A screened interlayer exciton in a magnetic field

For layers 3 apart with screening length r₀ = 1, the attraction is modelled as v = ∫₀^∞ e^(−t) dt/√(r² + 9 + t²). In excitonic units the relative motion in the continuum plane has H = −½∇² + V, with V = −v + 0.00125r² for equal masses and zero pseudomomentum in a field B = 0.1. Enclose E, the lowest level with angular momentum m = 1.

Bounds are rounded outwards (lower ones down, upper ones up), and coefficients so as to lower each tangent and raise the parabola. Gaps and percentages come from the printed numbers.

On radial functions, with measure r dr, H = −½(d²/dr² + (1/r)d/dr) + 0.5/r² + V. Near 0, v ≈ 0.3102, and far out v ≈ 1/r − 5.5/r³. Since V ≥ −1/r, the Coulomb level with no nodes, n = 3/2, gives E ≥ −1²/(2·1.5²) = −2/9. V is convex in 1/r, so it lies above its tangent at r = 3.9, −0.0229 − 0.6035/r. Hence E ≥ −0.0229 − 0.6035²/(2·1.5²) ≥ −0.1039. V is concave in r², so it lies below the parabola −0.2338 + 0.00393r² that touches at r = 4.7. Its frequency is ω = √0.00786, so E ≤ −0.2338 + 2ω ≤ −0.0564.

The positive function ψ = r (r + 9)^(10.8) exp(−1.2r) has
  Hψ/ψ = V − 0.72 + 14.76/(r + 9) − 52.92/(r + 9)².
Interval arithmetic shows that this exceeds −0.074 everywhere, so by Barta's theorem E does too.
Some values, each from the unrounded v:
r | r·v | V | tangent | parabola | Hψ/ψ
0.1 | 0.0310 | −0.310 | −6.06 | −0.234 | −0.0471
0.5 | 0.153 | −0.306 | −1.23 | −0.233 | −0.0588
1 | 0.296 | −0.295 | −0.626 | −0.230 | −0.0678
2 | 0.525 | −0.258 | −0.325 | −0.218 | −0.0732
3 | 0.678 | −0.215 | −0.224 | −0.198 | −0.0722
5 | 0.837 | −0.136 | −0.144 | −0.136 | −0.0718
7 | 0.905 | −0.0681 | −0.109 | −0.0412 | −0.0723
10 | 0.950 | 0.0300 | −0.0833 | 0.159 | −0.0597
20 | 0.987 | 0.451 | −0.0531 | 1.34 | 0.177

Temple's E ≥ ⟨H⟩ − variance/(ρ − ⟨H⟩) needs a floor ρ under all but one level of m = 1. The tangent at r = 5.8, with n = 5/2, gives 0.0902 − 1.15²/(2·2.5²) ≥ −0.0156. Counting nodes in a staircase below V gives ρ = 0.06. The trial φ = r (1 + 0.56r)exp(−0.56r) has Hφ = r (0.6272 − 0.087808r)exp(−0.56r) + Vφ, so ⟨H⟩ ≈ 0.0784 − 0.1822 + 0.0349 = −0.0689, the first term being kinetic, with variance 8.56e-4. Subtracting 8.56e-4/0.129 gives E ≥ −0.0756.

Lehmann's and Ritz's bounds from r (1 + αr)exp(−αr), with a geometric sequence of α chosen afresh in each row. The moments (uncertified) are Ritz's, and the variance is that of the mixture with the highest Temple bound. Gaps are relative to the last ⟨v⟩.
functions | first α | ratio | ⟨r⟩ | ⟨v⟩ | variance | lower | upper | gap/⟨v⟩ | seconds, given the α
1 | 0.56 | – | 4.82 | 0.182 | 8.6e-4 | −0.0756 | −0.0689 | 0.036 | 0.005
2 | 0.63 | 1.5 | 4.69 | 0.184 | 1.7e-4 | −0.0724 | −0.0710 | 0.0075 | 0.008
3 | 0.75 | 1.2 | 4.60 | 0.185 | 3.1e-5 | −0.07180 | −0.07157 | 0.0012 | 0.01
5 | 0.6 | 1.2 | 4.58 | 0.186 | 3.2e-6 | −0.071676 | −0.071661 | 8.1e-5 | 0.01
8 | 0.4 | 1.2 | 4.58 | 0.186 | 9.6e-8 | −0.07166623 | −0.07166566 | 3.1e-6 | 0.02
12 | 0.3 | 1.2 | 4.58 | 0.186 | 9.6e-9 | −0.071665805 | −0.071665737 | 3.7e-7 | 0.02

So −0.071665805 ≤ E ≤ −0.071665737. Half of the variance comes from r < 4.3 with one function, and from r < 9.0 with 12. Relative to ⟨v⟩, the earlier lower bounds fall short of the best upper one by 81% (Coulomb), 17% (tangent) and 1.3% (Barta).

Varying r₀:
r₀ | tangent | parabola | lower | upper
0.35 | −0.1098 | −0.0604 | −0.07715 | −0.07714
0.7 | −0.1072 | −0.0586 | −0.07458 | −0.07457
1 | −0.1039 | −0.0564 | −0.07167 | −0.07166
1.4 | −0.0992 | −0.053 | −0.06735 | −0.06734
2.8 | −0.0827 | −0.0407 | −0.05215 | −0.05213